Gap of a valence-bond solid of spins 2 and 3/2

An infinite chain repeats the sites A, B, C, D, of spins 2, 3/2, 3/2, 2. H = Σhᵢ has P(7/2) on AB, P(2) + 2P(3) on BC, P(7/2) on CD and P(2) + 2P(3) + 3P(4) on DA, where P(J) projects two neighbours on total spin J. Bound the bulk gap Δ.

All bounds are rounded outwards (lower ones down, upper ones up). The percentage width comes from the printed bounds, as does the percentage after “at least”, which is rounded down.

The ground state Ω has n = 1, 2, 1, 3 spin-½ singlets on AB, BC, CD, DA, which caps J at 5/2, 1, 5/2, 1, and is unique by the AKLT argument. With x = Sᵢ·Sᵢ₊₁:
AB, CD: J = 1/2, 3/2, 5/2, 7/2 has x = −9/2, −3, −1/2, 3, so h = (2x + 9)(x + 3)(2x + 1)/630
BC: J = 0, 1, 2, 3 has x = −15/4, −11/4, −3/4, 9/4, so h = −(4x + 15)(4x + 11)(4x − 17)/1920
DA: J = 0, 1, 2, 3, 4 has x = −6, −5, −3, 0, 4, so h = (x + 6)(x + 5)(3x² − 19x + 56)/840

Upper bounds. The single mode ΣuᵢSᵢᶻΩ is orthogonal to Ω. Sᵢᶻ raises a bond's total spin J by at most 1, so the bond costs K|uᵢ − uᵢ₊₁|², with K the product of the top J's probability, the mean squared matrix element and the first penalty. Correlations are ⟨SᵢᶻSⱼᶻ⟩ = (Sᵢ+1)(Sⱼ+1)/3 times −n/(n+2) for each bond between.
bond | J: probability | squared element | K | −n/(n+2)
AB | 1/2: 1/4, 3/2: 2/5, 5/2: 7/20 | 5/2 → 7/2: 8/21 | 2/15 | −1/3
BC | 0: 3/8, 1: 5/8 | 1 → 2: 2/3 | 5/12 | −1/2
CD | 1/2: 1/4, 3/2: 2/5, 5/2: 7/20 | 5/2 → 7/2: 8/21 | 2/15 | −1/3
DA | 0: 2/5, 1: 3/5 | 1 → 2: 7/6 | 7/10 | −3/5
For uᵢ = (−1)ⁱ a cell has energy 83/15 and squared norm 1913/87, so Δ ≤ 2407/9565. Optimizing a plane wave that alters Ω's matrix-product tensors on 1, 2, 3 sites (17, 84, 272 parameters, 0.3 s) gives Δ ≤ 0.225, 0.1960, 0.1945 at a phase per cell of 0. On 2 sites, waves with Sᶻ = 0, 1, 2 give 0.1960, 0.1960, 0.538.

On three sites the penalized spins of the two bonds overlap by 6j symbols. The lowest sectors of h₁ + h₂ with several states in which both bonds can be penalized:
sites | total spin | bond spins | overlaps | least nonzero level
ABC | 2 | 7/2 × 2,3 | [[2√35/35,√7/35]] | 175E³ − 700E² + 853E − 308 = 0, E = 0.6577
ABC | 3 | 7/2 × 2,3 | [[√21/7,√70/35]] | 35E³ − 140E² + 156E − 36 = 0, E = 0.3106
ABC | 4 | 7/2 × 2,3 | [[√35/7,√14/7]] | 7E² − 28E + 26 = 0, E = (14 − √14)/7
CDA | 3/2 | 7/2 × 2,3 | [[2√35/35,√7/35]] | 175E³ − 700E² + 853E − 308 = 0, E = 0.6577
CDA | 5/2 | 7/2 × 2,3,4 | [[6√15/35,3√42/70,√10/70]] | 2450E⁴ − 17150E³ + 40177E² − 34693E + 7056 = 0, E = 0.2883
CDA | 7/2 | 7/2 × 2,3,4 | [[√30/7,√70/14,√6/14]] | 98E³ − 686E² + 1527E − 1059 = 0, E = 1.383
BCD has the same least levels as ABC.
DAB has the same least levels as CDA.
Over all sectors, listed or not, the nonzero levels are at least 0.3106 on ABC and BCD; 0.2882 on CDA and DAB. As H² ≥ Σ(hᵢ + hᵢ₊₁)² − Σhᵢ², and h² is at most its largest weight times h, H² ≥ γH holds with γ, set by DA, equal to 0.2882 + 0.2882 − 3, which is not positive.

Lower bounds. Let εₘ be the least nonzero level of m consecutive terms with open ends. Terms more than 1 apart commute, so their products are ≥ 0, and ‖h‖ ≤ 3. Squaring the block and adding its translates, as Knabe did, then gives Δ ≥ (mεₘ − 3)/(m − 1), which no length below makes positive. More flexibly, a semidefinite program makes Σᵢⱼhᵢhⱼ/(m − |i − j|) − γΣhᵢ/m + Y⊗1 − 1⊗Y ≥ 0 on the block, where Y acts on the excited states of m − 1 terms, within each total spin. Over all translates Y cancels and only distant products are missing, so H² ≥ γH and Δ ≥ γ.
m | largest matrix | εₘ ≥ | its total spin and sites | unknowns in Y | γ | seconds
2 | 4 | 0.2882 | 5/2, CDA | 7 | fails (≈ −0.44) | 0.05
3 | 13 | 0.2566 | 3, CDAB | 94 | 0.105 | 0.3
4 | 52 | 0.2352 | 5/2, BCDAB | 1225 | 0.1880 | 2
5 | 216 | 0.2283 | 7/2, ABCDAB | – | not run | 0.3

What mattered at m = 4. Each version of that inequality is limited by a worst block state (uncertified), whose products at distance 0, 1, … add up to about the best γ, in units of its energy. With Y = 0 it has 17, 33, 33, 17% of its energy on successive terms (averaged over degenerate states), whereas Y forces equal shares, on average over where the block starts.
version | % of its energy in the leading parts of h | products by distance | γ
Y = 0 | DA(2): 37, AB(7/2): 25, CD(7/2): 25, BC(2): 11, the rest: 2 | 1.0190, −1.1123, 0.1164, 0.0013 | 0.0244
no products beyond distance 1 | AB(7/2): 25.7, CD(7/2): 25.7, DA(2): 25.0, BC(2): 20.8, the rest: 2.8 | 1.029, −1.090 | none
full | AB(7/2): 26, CD(7/2): 26, DA(2): 26, BC(2): 21, the rest: 1 | 1.014, −0.944, 0.117, 0.003 | 0.1880

So 0.1880 ≤ Δ ≤ 0.1945, a width of 3.3% of the upper bound. The bound from the best explicit u above is too high by at least 29%.